Gap of a valence-bond solid of spin 3

An infinite chain repeats the sites A, B, C, of spins 3, 3, 3. H = Σhᵢ has P(4) + 2P(5) + P(6) on AB, 3P(4) + P(5) + 2P(6) on BC and 3P(4) + 3P(5) + P(6) on CA, where P(J) projects two neighbours on total spin J. Bound the bulk gap Δ.

All bounds are rounded outwards (lower ones down, upper ones up). The percentage width comes from the printed bounds, as does the percentage after “at least”, which is rounded down.

The ground state Ω has n = 3, 3, 3 spin-½ singlets on AB, BC, CA, which caps J at 3, 3, 3, and is unique by the AKLT argument. With x = Sᵢ·Sᵢ₊₁:
AB: J = 0, 1, 2, 3, 4, 5, 6 has x = −12, −11, −9, −6, −2, 3, 9, so h = (x + 12)(x + 11)(x + 9)(x + 6)(x − 7)(x − 8)/226800
BC: J = 0, 1, 2, 3, 4, 5, 6 has x = −12, −11, −9, −6, −2, 3, 9, so h = (x + 12)(x + 11)(x + 9)(x + 6)(51x² − 623x + 1520)/2494800
CA: J = 0, 1, 2, 3, 4, 5, 6 has x = −12, −11, −9, −6, −2, 3, 9, so h = (x + 12)(x + 11)(x + 9)(x + 6)(65x² − 857x + 2481)/3742200

Upper bounds. The single mode ΣuᵢSᵢᶻΩ is orthogonal to Ω. Sᵢᶻ raises a bond's total spin J by at most 1, so the bond costs K|uᵢ − uᵢ₊₁|², with K the product of the top J's probability, the mean squared matrix element and the first penalty. Correlations are ⟨SᵢᶻSⱼᶻ⟩ = (Sᵢ+1)(Sⱼ+1)/3 times −n/(n+2) for each bond between.
bond | J: probability | squared element | K | −n/(n+2)
AB | 0: 1/7, 1: 12/35, 2: 12/35, 3: 6/35 | 3 → 4: 11/7 | 66/245 | −3/5
BC | 0: 1/7, 1: 12/35, 2: 12/35, 3: 6/35 | 3 → 4: 11/7 | 198/245 | −3/5
CA | 0: 1/7, 1: 12/35, 2: 12/35, 3: 6/35 | 3 → 4: 11/7 | 198/245 | −3/5
For uᵢ = (−1)ⁱ a cell has energy 264/35 and squared norm 60, so Δ ≤ 22/175. Multiplying uᵢ by 5, 5, −2 on A, B, C changes these to 1452/35 and 440, so Δ ≤ 33/350. Optimizing a plane wave that alters Ω's matrix-product tensors on 1, 2 sites (36, 228 parameters, 0.3 s) gives Δ ≤ 33/350, 0.0626 at a phase per cell of π. On 1 site, waves with Sᶻ = 0, 1, 2 give 33/350, 33/350, 0.280.

On three sites the penalized spins of the two bonds overlap by 6j symbols. The lowest sectors of h₁ + h₂ with several states in which both bonds can be penalized:
sites | total spin | bond spins | overlaps | least nonzero level
ABC | 2 | 4,5 × 4,5 | [[1/2,1/7], [1/7,1/42]] | 0.6172
ABC | 3 | 4,5,6 × 4,5,6 | [[97/154,17√11/154,3√13/154], [17√11/154,3/28,√143/924], [3√13/154,√143/924,1/924]] | 0.2478
ABC | 4 | 4,5,6 × 4,5,6 | [[9/22,13√429/462,√195/66], [13√429/462,23/84,√55/132], [√195/66,√55/132,1/132]] | 0.04478
ABC | 5 | 4,5,6 × 4,5,6 | [[−23/154,2√11/11,3√10/22], [2√11/11,1/2,√110/66], [3√10/22,√110/66,1/33]] | 0.5111
BCA | 2 | 4,5 × 4,5 | [[1/2,1/7], [1/7,1/42]] | 0.9301
BCA | 3 | 4,5,6 × 4,5,6 | [[97/154,17√11/154,3√13/154], [17√11/154,3/28,√143/924], [3√13/154,√143/924,1/924]] | 0.4084
BCA | 4 | 4,5,6 × 4,5,6 | [[9/22,13√429/462,√195/66], [13√429/462,23/84,√55/132], [√195/66,√55/132,1/132]] | 0.06468
BCA | 5 | 4,5,6 × 4,5,6 | [[−23/154,2√11/11,3√10/22], [2√11/11,1/2,√110/66], [3√10/22,√110/66,1/33]] | 0.6746
CAB | 2 | 4,5 × 4,5 | [[1/2,1/7], [1/7,1/42]] | 0.6421
CAB | 3 | 4,5,6 × 4,5,6 | [[97/154,17√11/154,3√13/154], [17√11/154,3/28,√143/924], [3√13/154,√143/924,1/924]] | 0.2756
CAB | 4 | 4,5,6 × 4,5,6 | [[9/22,13√429/462,√195/66], [13√429/462,23/84,√55/132], [√195/66,√55/132,1/132]] | 0.05458
CAB | 5 | 4,5,6 × 4,5,6 | [[−23/154,2√11/11,3√10/22], [2√11/11,1/2,√110/66], [3√10/22,√110/66,1/33]] | 0.4936
Over all sectors, listed or not, the nonzero levels are at least 0.0447 on ABC; 0.0646 on BCA; 0.0545 on CAB. As H² ≥ Σ(hᵢ + hᵢ₊₁)² − Σhᵢ², and h² is at most its largest weight times h, H² ≥ γH holds with γ, set by BC, equal to 0.0447 + 0.0646 − 3, which is not positive.

Lower bounds. Let εₘ be the least nonzero level of m consecutive terms with open ends. Terms more than 1 apart commute, so their products are ≥ 0, and ‖h‖ ≤ 3. Squaring the block and adding its translates, as Knabe did, then gives Δ ≥ (mεₘ − 3)/(m − 1), which no length below makes positive. More flexibly, a semidefinite program makes Σᵢⱼhᵢhⱼ/(m − |i − j|) − γΣhᵢ/m + Y⊗1 − 1⊗Y ≥ 0 on the block, where Y acts on the excited states of m − 1 terms, within each total spin. Over all translates Y cancels and only distant products are missing, so H² ≥ γH and Δ ≥ γ.
m | largest matrix | εₘ ≥ | its total spin and sites | unknowns in Y | γ | seconds
2 | 7 | 0.0447 | 4, ABC | 9 | fails (≈ −1.8) | 0.4
3 | 33 | 0.0454 | 2, CABC | 270 | fails (≈ −0.24) | 0.5
4 | 189 | 0.0542 | 4, BCABC | 8679 | 0.0103 | 128

What mattered at m = 4. Each version of that inequality is limited by a worst block state (uncertified), whose products at distance 0, 1, … add up to about the best γ, in units of its energy. With Y = 0 it has 1, 33, 43, 23% of its energy on successive terms, whereas Y forces equal shares, on average over where the block starts.
version | % of its energy in the leading parts of h | products by distance | γ
Y = 0 | BC(4): 39, AB(4): 24, CA(4): 16, AB(5): 9, the rest: 12 | 2.349, −3.026, 0.194, 0.010 | none
no products beyond distance 1 | AB(4): 21, BC(4): 19, CA(4): 18, AB(5): 14, the rest: 28 | 2.130, −2.733 | none
full | AB(4): 42, CA(4): 17, BC(4): 17, BC(5): 9, the rest: 15 | 1.8720, −2.1815, 0.3057, 0.0140 | 0.0103

So 0.0103 ≤ Δ ≤ 0.0626, a width of 84% of the upper bound. The bound from the best explicit u above is too high by at least 50%.